Anderson's cluster bound for the four-state quantum Potts model on the infinite kagome lattice

Each site is bonded to its four nearest neighbours. Each site has one of four colours. A bond with equal colours has energy J, and each change of one site's colour has amplitude −h. Enclose the ground-state energy per site, e₀, for
  (a) J = −4; h = 4
  (b) J = −4; h = 3
  (c) J = −4; h = 6

Bounds are rounded outwards (lower ones down, upper ones up). Percentages come from the rounded numbers as printed.

(a) The lattice contains a triangle, with bonds 1–2, 1–3, 2–3. Let K be the same model on this cluster, with J = −4; h = 2. Its couplings total ΣJ = −12, Σh = 6, which is what H has for 3/2 sites, counting half of each bond at a site. The lattice's symmetries reach every site and every bond, so all copies of K add up to a multiple of H. Hence e₀ is at least K's lowest level divided by that number of sites.

No off-diagonal element is positive, so by Perron–Frobenius some ground state is nonnegative and has every symmetry. Up to the site permutations (1 2 3) and (1 2), and renaming the colours, the amplitudes (with their weights) are ψ₁ on AAA (4), ψ₂ on AAB (36), ψ₃ on ABC (24). The weight w counts the configurations that share an amplitude. K is symmetric for the squared norm Σ wψ², and ⟨K⟩ = Σ wψ(Kψ)/Σ wψ². On the amplitudes, K acts as
  (Kψ)₁ = −12ψ₁ − 18ψ₂
  (Kψ)₂ = −2ψ₁ − 12ψ₂ − 8ψ₃
  (Kψ)₃ = −12ψ₂ − 6ψ₃
For any positive ψ, the lowest level is a weighted average of the entry-by-entry ratios Kψ/ψ, as the overlap of ψ with that nonnegative ground state shows. So the least ratio is a lower bound (Barta). ψ = (85, 46, 35) gives Kψ = (−1848, −1002, −762), so e₀ ≥ (−501/23)/(3/2) = −334/23 ≥ −14.5218.

For an upper bound, give every site the unnormalized amplitudes (1, 1, 1, 1). Two colours agree with probability 1/4, and the operator that sums all changes of a site's colour has the mean 3. With 2 bonds per site, e₀ ≤ −8·(1/4) − 4·3 = −14.

Hence −14.5218 ≤ e₀ ≤ −14, a gap of 4.3% of the trial energy's depth below the spectrum's mean (at −2).

(b) The lattice contains a star with four arms, with bonds 1–2, 1–3, 1–4, 1–5. Let K be the same model on this cluster, with J = −12; h = 10 on site 1 and 2 elsewhere. Its couplings total ΣJ = −48, Σh = 18, which is what H has for 6 sites.

Up to the site permutations (2 3 4 5) and (2 3), and renaming the colours, the amplitudes (with their weights) are ψ₁ on AAAAA (4), ψ₂ on AAAAB (48), ψ₃ on AAABB (72), ψ₄ on AAABC (144), ψ₅ on AABBB (48), ψ₆ on AABBC (288), ψ₇ on AABCD (96), ψ₈ on ABBBB (12), ψ₉ on ABBBC (96), ψ₁₀ on ABBCC (72), ψ₁₁ on ABBCD (144). Now
  (Kψ)₁ = −48ψ₁ − 24ψ₂ − 30ψ₈
  (Kψ)₂ = −2ψ₁ − 40ψ₂ − 6ψ₃ − 12ψ₄ − 10ψ₅ − 20ψ₉
  (Kψ)₃ = −4ψ₂ − 34ψ₃ − 8ψ₄ − 4ψ₅ − 8ψ₆ − 20ψ₁₀
  (Kψ)₄ = −4ψ₂ − 4ψ₃ − 28ψ₄ − 28ψ₆ − 4ψ₇ − 10ψ₁₁
  (Kψ)₅ = −10ψ₂ − 6ψ₃ − 12ψ₅ − 12ψ₆ − 2ψ₈ − 24ψ₉
  (Kψ)₆ = −2ψ₃ − 14ψ₄ − 2ψ₅ − 28ψ₆ − 4ψ₇ − 2ψ₉ − 2ψ₁₀ − 12ψ₁₁
  (Kψ)₇ = −6ψ₄ − 12ψ₆ − 42ψ₇ − 6ψ₁₁
  (Kψ)₈ = −10ψ₁ − 8ψ₅ − 20ψ₈ − 16ψ₉
  (Kψ)₉ = −10ψ₂ − 12ψ₅ − 6ψ₆ − 2ψ₈ − 12ψ₉ − 6ψ₁₀ − 6ψ₁₁
  (Kψ)₁₀ = −20ψ₃ − 8ψ₆ − 8ψ₉ − 10ψ₁₀ − 8ψ₁₁
  (Kψ)₁₁ = −10ψ₄ − 24ψ₆ − 4ψ₇ − 4ψ₉ − 4ψ₁₀ − 8ψ₁₁
ψ = (69, 34, 22, 20, 19, 15, 14, 22, 15, 14, 12) gives Kψ = (−4788, −2360, −1520, −1380, −1284, −1040, −960, −1522, −1038, −916, −828), so e₀ ≥ (−1180/17)/6 = −590/51 ≥ −11.5687.

For an upper bound, give every site the unnormalized amplitudes (1, 1, 1, 1). Two colours agree with probability 1/4, and the operator that sums all changes of a site's colour has the mean 3. With 2 bonds per site, e₀ ≤ −8·(1/4) − 3·3 = −11.

Hence −11.5687 ≤ e₀ ≤ −11, a gap of 6.3% of the trial energy's depth below the spectrum's mean (at −2).

(c) The lattice contains a triangle, with bonds 1–2, 1–3, 2–3. Let K be the same model on this cluster, with J = −4; h = 3. Its couplings total ΣJ = −12, Σh = 9, which is what H has for 3/2 sites.

Up to the site permutations (1 2 3) and (1 2), and renaming the colours, the amplitudes (with their weights) are ψ₁ on AAA (4), ψ₂ on AAB (36), ψ₃ on ABC (24). Now
  (Kψ)₁ = −12ψ₁ − 27ψ₂
  (Kψ)₂ = −3ψ₁ − 16ψ₂ − 12ψ₃
  (Kψ)₃ = −18ψ₂ − 9ψ₃
ψ = (82, 56, 47) gives Kψ = (−2496, −1706, −1431), so e₀ ≥ (−853/28)/(3/2) = −853/42 ≥ −20.3096.

For an upper bound, give every site the unnormalized amplitudes (1, 1, 1, 1). Two colours agree with probability 1/4, and the operator that sums all changes of a site's colour has the mean 3. With 2 bonds per site, e₀ ≤ −8·(1/4) − 6·3 = −20.

Hence −20.3096 ≤ e₀ ≤ −20, a gap of 1.7% of the trial energy's depth below the spectrum's mean (at −2).